CH₂⁷⁺ as an isosceles triangle with an apex of 40°, lowest π state: a two-sided bound from Temple's inequality, with the next level bounded by Sturmians

An electron moves around these fixed nuclei, with positions (x, y, z) in bohr:
  1: charge 6 at (−0.004, 0, 0)
  2: charge 1 at (0.466, 0.171, 0)
  3: charge 1 at (0.466, −0.171, 0)
E is the lowest level that is odd in z. In atomic units, without the constant repulsion between the nuclei, H = −∇²/2 + V, where V is the sum over the nuclei of −(charge)/(distance from the nucleus). The lowest such state is χ = z times a positive function, as it has no nodes beyond those that its symmetry forces. Since ∇²χ = 0, ∇²(χf) = χΔf, where Δf = ∇²f + 2∇χ·∇f/χ.
A variational calculation with many Gaussians gives E ≈ −7.128 (computed). It guides the search, but the proof does not rely on it. The task is to bound E from both sides, without a basis set. Proved bounds are rounded outwards at each step, and the window comes from the printed bounds.

Let E₁ be the next level among states that are odd in z and even in y, as the lowest one is. On these states (H − E)(H − E₁) ≥ 0, as no level lies between. For a trial state with mean ⟨H⟩ < E₁ and variance σ² = ⟨H²⟩ − ⟨H⟩², that gives
  ⟨H⟩ − σ²/(E₁ − ⟨H⟩) ≤ E ≤ ⟨H⟩ (Temple's inequality).
E₁ may be replaced by a proved lower bound that is still above ⟨H⟩, but not by a variational estimate, which is too high. So first bound E₁ from below.

Let T = (k² − ∇²)/2. By the Birman–Schwinger principle, H has as many levels below −k²/2 as −kT⁻¹V has eigenvalues above k. For one nucleus of charge Z, that operator's eigenvalues are Z/n, and its eigenfunctions are the Sturmians of shell n, which are hydrogen-like orbitals that all have the exponent k. Keep the shells n ≤ N on each nucleus, and raise its other eigenvalues to Z/(N + 1). In the inner product ⟨f|T|g⟩, that gives
  −kT⁻¹V ≤ C + F,
where the number C is the sum of Z/(N + 1) over the nuclei, and F is the sum of Z(1/n − 1/(N + 1)) times the projection on each shell that is kept. F has finite rank, so its eigenvalues are those of a small matrix of the Sturmians' overlaps. These are polynomials times exponentials, such as (1 + kR) exp(−kR) for two 1s Sturmians a distance R apart. If C plus F's second largest eigenvalue on these states is at most k, then E₁ ≥ −k²/2. Each step tries one more shell on each group of nuclei, up to N = 3, and keeps the best if it gains enough. Here are the smallest such k, rounded up, as shells are added, where N is listed for the groups of nuclei {1} and {2, 3}:
  N | size of the matrix | C | k | F's two largest eigenvalues | −k²/2, rounded down
  2, 2 | 2 | 2.667 | 2.77 | 1.212, 0.100 | −3.9
One more step, not shown, raises the bound by less than 5% of its distance from the computed E, so it is not kept. At k = 2.77, the condition was verified in interval arithmetic, which proves E₁ ≥ −3.9.

Terms that are alike share a coefficient, and are written as sums:
  Σ is over all the nuclei
  Σ_A is over nucleus 1
  Σ_B is over nuclei 2 and 3
  Σ_L is over the pairs (1, 2) and (1, 3), 0.50 apart
Inside a sum, a is the electron's distance from the first nucleus and b from the second. So |∇a| = 1 and Δa = 4/a, and c = ∇a·∇b is the cosine of the angle between the directions to the two nuclei. Also r² = x² + y² + z².

Now take ψ = χP, with P a combination of Slater-like functions, so that Hψ = χ(VP − ΔP/2). The variance is the mean square of Hψ/ψ − ⟨H⟩, the deviation of the local energy. The tables of regions show where that is large, but do not steer the search. Each round scans a fixed list of functions, with exponents and constants sized from the variational calculation, skipping any that are nearly combinations of those in use. Of the candidates that do not raise ⟨H⟩ too far, it keeps the one that gives the least σ². The others shown are sampled afterwards, favouring a low σ² or ⟨H⟩ but leaving out near-ties with the one kept. These rounds are only computed, and the last state is then treated rigorously.

Using the computed E, draw an exponent at random near 0.9√(−2E), and round it. Start with equal orbitals on all the nuclei, P = Σ(exp(−3.4a)).
Then ⟨H⟩ ≈ −6.52 and σ² ≈ 6.3. Temple's correction is about 6.3/2.6 ≈ 2.4.

Round 1. The variance comes from these regions:
  region | probability | share of σ² | mean deviation there
  within 0.1 of nucleus 1 | under 0.5% | 1% | −16
  within 0.1 of nucleus 2 or 3 | under 0.5% | 9% | 33
  in between | 84% | 90% | within ±0.05
  over 1 from every nucleus | 16% | under 0.5% | 0.02
Some of the candidates have these Laplacians:
  f = Σ_A(exp(−3.4a)), Δf = Σ_A((11.56 − 13.6/a) exp(−3.4a)).
  f = Σ_L(exp(−2.72a − 0.68b)), Δf = Σ_L((−10.88/a − 2.72/b + 0.4624(17 + 8c)) exp(−2.72a − 0.68b)).
  f = Σ_A(exp(−3.4a)/(2 + a)), Δf = Σ_A((−13.6/(a(2 + a)) + 11.56/(2 + a) − 4/(a(2 + a)²) + 6.8/(2 + a)² + 2/(2 + a)³) exp(−3.4a)).
  f = Σ_L(exp(−1.7a − 1.7b)), Δf = Σ_L((−6.8/a − 6.8/b + 5.78(1 + c)) exp(−1.7a − 1.7b)).
  f = Σ_A(a exp(−3.4a)), Δf = Σ_A((4/a − 20.4 + 11.56a) exp(−3.4a)).
With the coefficients that minimize σ² for each of the 90 candidates, the results include:
  function | its coefficient | ⟨H⟩ | σ²
  Σ_A(exp(−3.4a)) | 10 | −7.091 | 0.349
  Σ_L(exp(−2.72a − 0.68b)) | 160 | −7.098 | 0.206
  Σ_A(exp(−3.4a)/(2 + a)) | 14 | −7.102 | 0.774
  Σ_L(exp(−1.7a − 1.7b)) | −6.6 | −6.901 | 2.31
  Σ_A(a exp(−3.4a)) | 3.7 | −6.579 | 4.29
Keep Σ_L(exp(−2.72a − 0.68b)). Rounded, P = Σ(exp(−3.4a)) + 200 Σ_L(exp(−2.72a − 0.68b)).
Then ⟨H⟩ ≈ −7.098 and σ² ≈ 0.21. Temple's correction is about 0.21/3.2 ≈ 0.066.

Round 2. The variance comes from these regions:
  region | probability | share of σ² | mean deviation there
  within 0.1 of nucleus 1 | under 0.5% | 8% | −6
  over 1 from every nucleus | 16% | 21% | 0.5
  elsewhere | 84% | 71% | −0.10
Some of the candidates have these Laplacians:
  f = Σ_L(exp(−3.4a)/(0.5 + b)), Δf = Σ_L((−13.6/(a(0.5 + b)) + 11.56/(0.5 + b) − 4/(b(0.5 + b)²) + 6.8c/(0.5 + b)² + 2/(0.5 + b)³) exp(−3.4a)).
  f = Σ_B(a exp(−10a)), Δf = Σ_B((4/a − 60 + 100a) exp(−10a)).
  f = Σ_A(exp(−10a)), Δf = Σ_A((100 − 40/a) exp(−10a)).
With the coefficients that minimize σ² for each of the 89 candidates, the results include:
  function | its coefficient | ⟨H⟩ | σ²
  Σ_L(exp(−3.4a)/(0.5 + b)) | 18 | −7.1186 | 0.0902
  Σ_A(a exp(−3.4a)) | −20 | −7.1252 | 0.0257
  Σ_B(a exp(−10a)) | −25 | −7.1006 | 0.198
  Σ_A(exp(−3.4a)/(2 + a)) | 20 | −7.1146 | 0.0709
  Σ_A(exp(−10a)) | 10 | −7.1006 | 0.157
Keep Σ_A(a exp(−3.4a)). Rounded, P = Σ(exp(−3.4a)) + 50 Σ_L(exp(−2.72a − 0.68b)) − 20 Σ_A(a exp(−3.4a)).
Then ⟨H⟩ ≈ −7.1251 and σ² ≈ 0.026. Temple's correction is about 0.026/3.2 ≈ 0.0081.
One more round finds a smaller σ², but it is below the search's preset floor on σ², so that state is not kept, and the search stops.

For the last state kept, integration with interval arithmetic on boxes, with separate bounds at the nuclei and far away, gives −7.12578 ≤ ⟨H⟩ ≤ −7.12444 and σ² ≤ 0.0264. Temple's correction is at most 0.0264/3.22 ≤ 0.00820, which proves −7.13398 ≤ E ≤ −7.12444, a window of 0.0095.